A one-dimensional cluster A₂BC with contact forces

The real line holds two bosons A of mass 4, one particle B of mass 1 and one particle C of mass 1. H = Σpᵢ²/2mᵢ + Σgᵢⱼδ(xᵢ − xⱼ) over six pairs (ħ = 1), where g(AA) = 1, g(AB) = 0, g(AC) = −4 and g(BC) = −2. Is A₂BC stable, and where is the bottom E of its spectrum?

Decimal bounds are rounded outwards (lower ones down, upper ones up). Percentages come from the printed bounds.

A pair of reduced mass μ has the cusp exp(−κ|x|), with κ = −μg: κ(AA) = −1 × 2 = −2, κ(AB) = 0 × 4/5 = 0, κ(AC) = 4 × 4/5 = 16/5 and κ(BC) = 2 × 1/2 = 1. So AC is bound at −½ × 16/5 × 4 = −32/5 and BC is bound at −½ × 1 × 2 = −1.

Hall–Post: the internal kinetic energy is the sum of the pairs' relative ones with weights (mᵢ + mⱼ)/10, and each weight divides that pair's energy. Dropping the AA repulsion leaves E ≥ −2 × (32/5)/(1/2) − 1/(1/5) = −153/5 = −30.6000.

Barta: E is at least the least Hψ/ψ of any positive ψ. The product ψ of the six cusps cancels every δ, and decays in each gap at the rate a = Σκ of the pairs spanning it. With vᵢ = −∂ᵢ ln ψ/mᵢ, the six orderings up to reflection have
ordering | a | v | Hψ/ψ = −Σ½mv² | probability
AABC | 6/5, 32/5, 37/5 | −3/10, −13/10, −1, 37/5 | −9/50 − 169/50 − 1/2 − 1369/50 = −786/25 | 0.0184
AACB | 6/5, 32/5, 1 | −3/10, −13/10, 27/5, 1 | −9/50 − 169/50 − 729/50 − 1/2 = −466/25 | 0.1364
ABAC | 6/5, 11/5, 37/5 | −3/10, −1, −13/10, 37/5 | −9/50 − 1/2 − 169/50 − 1369/50 = −786/25 | 0.0536
ABCA | 6/5, 11/5, 6/5 | −3/10, −1, 1, 3/10 | −9/50 − 1/2 − 1/2 − 9/50 = −34/25 | 0.3306
ACAB | 6/5, 11/5, 1 | −3/10, −1, 3/10, 1 | −9/50 − 1/2 − 9/50 − 1/2 = −34/25 | 0.3967
BAAC | 1, 11/5, 37/5 | −1, −3/10, −13/10, 37/5 | −1/2 − 9/50 − 169/50 − 1369/50 = −786/25 | 0.0643
The least value, in AABC, ABAC and BAAC, proves E ≥ −786/25 = −31.4400. The probabilities go as 1/Πa, and averaging with their unrounded values gives E ≤ −86/11 ≤ −7.8181.

The v need not be a gradient. Squaring ∂ᵢ + mᵢvᵢ proves E ≥ −max Σ½mv² whenever the separation speeds of two neighbours, before and after their exchange, add up to at least −2g: −2 for AA, 0 for AB, 8 for AC and 4 for BC. The optimum rounds to this, with v reversed and negated in mirror images.
ordering | v | Σ½mv²
AABC | 0, −0.89, −1.6, 5.17 | 16.22865
AACB | −0.32, −1.32, 4.65, 1.88 | 16.26805
ABAC | −0.56, −1.2, −0.49, 5.37 | 16.24585
ABCA | −1.62, −2.02, −0.02, 2.12 | 16.278
ACAB | −2.08, −0.38, 1.65, 2.05 | 16.27125
BAAC | −0.71, −0.07, −1.07, 5.23 | 16.2281
In BAAC, for instance, BA has 0.64 − 0.64 = 0 with ABAC, AA has 2 × (−1) = −2 and AC has 6.3 + 1.7 = 8 with BACA. Hence E ≥ −16.278.

For an upper bound, let the rate in a gap depend freely on the two groups that it separates: a = 4.2 for A–ABC, 1.5 for B–A₂C, 6.1 for C–A₂B, 6.5 for A₂–BC and 4.8 for AB–AC.
ordering | probability | v | Σ½mv² | contacts Σga
AABC | 0.0565 | −1.05, −0.575, 0.4, 6.1 | 21.55 | 4.2 − 12.2 = −8
AACB | 0.2299 | −1.05, −0.575, 5, 1.5 | 16.49 | 4.2 − 26 − 3 = −24.8
ABAC | 0.0766 | −1.05, −0.6, −0.325, 6.1 | 21.20 | −24.4
ABCA | 0.1112 | −1.05, −0.6, 0.6, 1.05 | 4.770 | −9.6 − 16.8 = −26.4
ACAB | 0.3114 | −1.05, −0.6, 0.825, 1.5 | 4.871 | −16.8 − 19.2 = −36
BAAC | 0.2144 | −1.5, −0.825, −0.325, 6.1 | 21.30 | 4.8 − 24.4 = −19.6
The unrounded entries give E ≤ −13.1220, and sums of 3, 8 and 24 such functions, with identical particles told apart and then symmetrized, give −13.4971, −13.7778 and −13.8802 (1.4 s).

Against E ≤ −13.8802, relative gaps are 120% for Hall–Post, 127% for Barta and 17% for the unrounded v, whose bound is −16.2513 (20 ms). Dropping the AA repulsion lowers that to −17.597.

The same bound on the fragments gives thresholds of at least −14.8158 for B + A₂C, at least −7.8934 for A + ABC, −32/5 for AB + AC, −1 for A₂ + BC and 0 for C + A₂B. The upper bound is not below the value for B + A₂C, so stability is left open.